Temple and Lehmann bounds for the Debye-screened Cornell potential for strangeonium in the p wave

In the continuum in three dimensions, H = −2∇² + V(r), in GeV and GeV⁻¹, for two quarks of mass 0.5, with V(r) = −0.5e^(−0.2r)/r + (1 − e^(−0.2r)). Bound the lowest level E with ℓ = 1, using N-term polynomials in r times r² e^(−0.3r) or in r² times r² e^(−0.0175r²) as reduced radial functions. Errors are relative to the binding energy below V(∞) = 1.

Bounds are rounded outwards (lower ones down, upper ones up). Errors and the gap come from the printed numbers.

Temple's bound, E ≥ ⟨H⟩ − σ²/(ρ − ⟨H⟩) with σ² = ⟨H²⟩ − ⟨H⟩², follows from (H − E)(H − ρ) ≥ 0. It needs a ρ above ⟨H⟩ and no higher than the rest of this sector's spectrum. Bargmann's limit on the number of levels, ∫ r max(1 − V, 0) dr/6 ≈ 4.583, doesn't exclude a second one, but a validated node count does, so ρ = 1. For reference, node counting gives 0.917177276 < E < 0.917177277. The tables give the N-term Ritz upper bound, that state's variance and Temple bound, and Lehmann's lower bound. Brackets give errors from the middle of the node count's interval.

For u = r² e^(−0.3r), Hu/u = 2.4/r + 0.82 − 0.5e^(−0.2r)/r − e^(−0.2r). ⟨1/r⟩ = 3/20 = 0.15, ⟨e^(−0.2r)/r⟩ = 243/5120 ≈ 0.04746094 and ⟨e^(−0.2r)⟩ = 243/1024 ≈ 0.2373047, so ⟨H⟩ ≈ 0.9189648. The square is 5.76/r² + 3.936/r + 0.6724 − 2.4e^(−0.2r)/r² − 5.62e^(−0.2r)/r − 1.64e^(−0.2r) + 0.25e^(−0.4r)/r² + e^(−0.4r)/r + e^(−0.4r), so ⟨H²⟩ ≈ 0.17280000 + 0.59040000 + 0.67240000 − 0.03037500 − 0.26673047 − 0.38917969 + 0.00162000 + 0.01944000 + 0.07776000 ≈ 0.84813484 and σ² ≈ 0.0036385. Temple subtracts 0.0036385/0.081035 ≈ 0.04490.
With u normalized and ru added, the matrices of 1, H and H² are S ≈ [[1, 8.33333], [8.33333, 83.3333]], H ≈ [[0.918965, 7.63153], [7.63153, 78.4681]] and G ≈ [[0.848135, 6.96789], [6.96789, 74.2789]]. From the unrounded entries, Ritz's equation is λ² − 2.00566λ + 0.998584 ≈ 0. Lehmann's bound, the best Temple bound in the span, is the root below ρ of det(G − ρH − λ(H − ρS)), here λ² − 2.517494λ + 1.462116 ≈ 0.
N | Ritz | its σ² | its Temple bound | Lehmann
1 | 0.9190 (2.2%) | 0.00364 | 0.8740 (52%) | 0.8740 (52%)
2 | 0.9187 (1.8%) | 0.002605 | 0.8866 (37%) | 0.9089 (10%)
3 | 0.91782 (0.78%) | 0.000979 | 0.9059 (14%) | 0.9137 (4.2%)
4 | 0.917276 (0.12%) | 0.000125 | 0.9157 (1.8%) | 0.91687 (0.37%)
6 | 0.9171786 (0.0016%) | 0.0000101 | 0.91705 (0.15%) | 0.917119 (0.070%)
8 | 0.91717801 (0.00089%) | 4.73×10⁻⁶ | 0.917120 (0.069%) | 0.917164 (0.016%)
At N = 8 (80 ms), the Ritz state's innermost 1% of probability carries 85% of σ², and its outermost 1% carries 1%.

For u = r² e^(−0.0175r²), Hu/u = 1.35 − 0.00245r² − 0.5e^(−0.2r)/r − e^(−0.2r). ⟨r²⟩ = 500/7 ≈ 71.42857, ⟨e^(−0.2r)/r⟩ ≈ 0.03846455 and ⟨e^(−0.2r)⟩ ≈ 0.2273164, so ⟨H⟩ ≈ 0.9284513. The square is 1.8225 − 0.006615r² + 0.0000060025r⁴ − 1.35e^(−0.2r)/r − 2.7e^(−0.2r) + 0.00245r e^(−0.2r) + 0.0049r²e^(−0.2r) + 0.25e^(−0.4r)/r² + e^(−0.4r)/r + e^(−0.4r), so ⟨H²⟩ ≈ 1.8225000 − 0.4725000 + 0.0428750 − 0.0519271 − 0.6137542 + 0.0037938 + 0.0578817 + 0.0008107 + 0.0130211 + 0.0645766 ≈ 0.867278 and σ² ≈ 0.005256. Temple subtracts 0.005256/0.07155 ≈ 0.07346.
Adding r²u gives S ≈ [[1, 71.4286], [71.4286, 7142.86]], H ≈ [[0.928451, 66.3417], [66.3417, 7016.33]] and G ≈ [[0.867278, 61.9689], [61.9689, 6992.67]]. From the unrounded entries, Ritz's equation is λ² − 2.04366λ + 1.03542 ≈ 0. Lehmann's is λ² − 2.08374λ + 1.05060 ≈ 0.
N | Ritz | its σ² | its Temple bound | Lehmann
1 | 0.9285 (14%) | 0.00526 | 0.8549 (75%) | 0.8549 (75%)
2 | 0.9285 (14%) | 0.00526 | 0.8549 (75%) | 0.8550 (75%)
3 | 0.9193 (2.6%) | 0.00212 | 0.8930 (29%) | 0.8968 (25%)
4 | 0.91921 (2.5%) | 0.00200 | 0.8944 (28%) | 0.8977 (24%)
6 | 0.91776 (0.70%) | 0.000958 | 0.9061 (13%) | 0.9077 (11%)
8 | 0.91740 (0.27%) | 0.000538 | 0.9108 (7.7%) | 0.9116 (6.7%)
At N = 8 (1.9 s), the Ritz state's innermost 1% of probability carries 59% of σ², and its outermost 1% carries 4%.

With ρ = 1, the tables give at best 0.917164 ≤ E ≤ 0.91717801, a gap of 0.017%.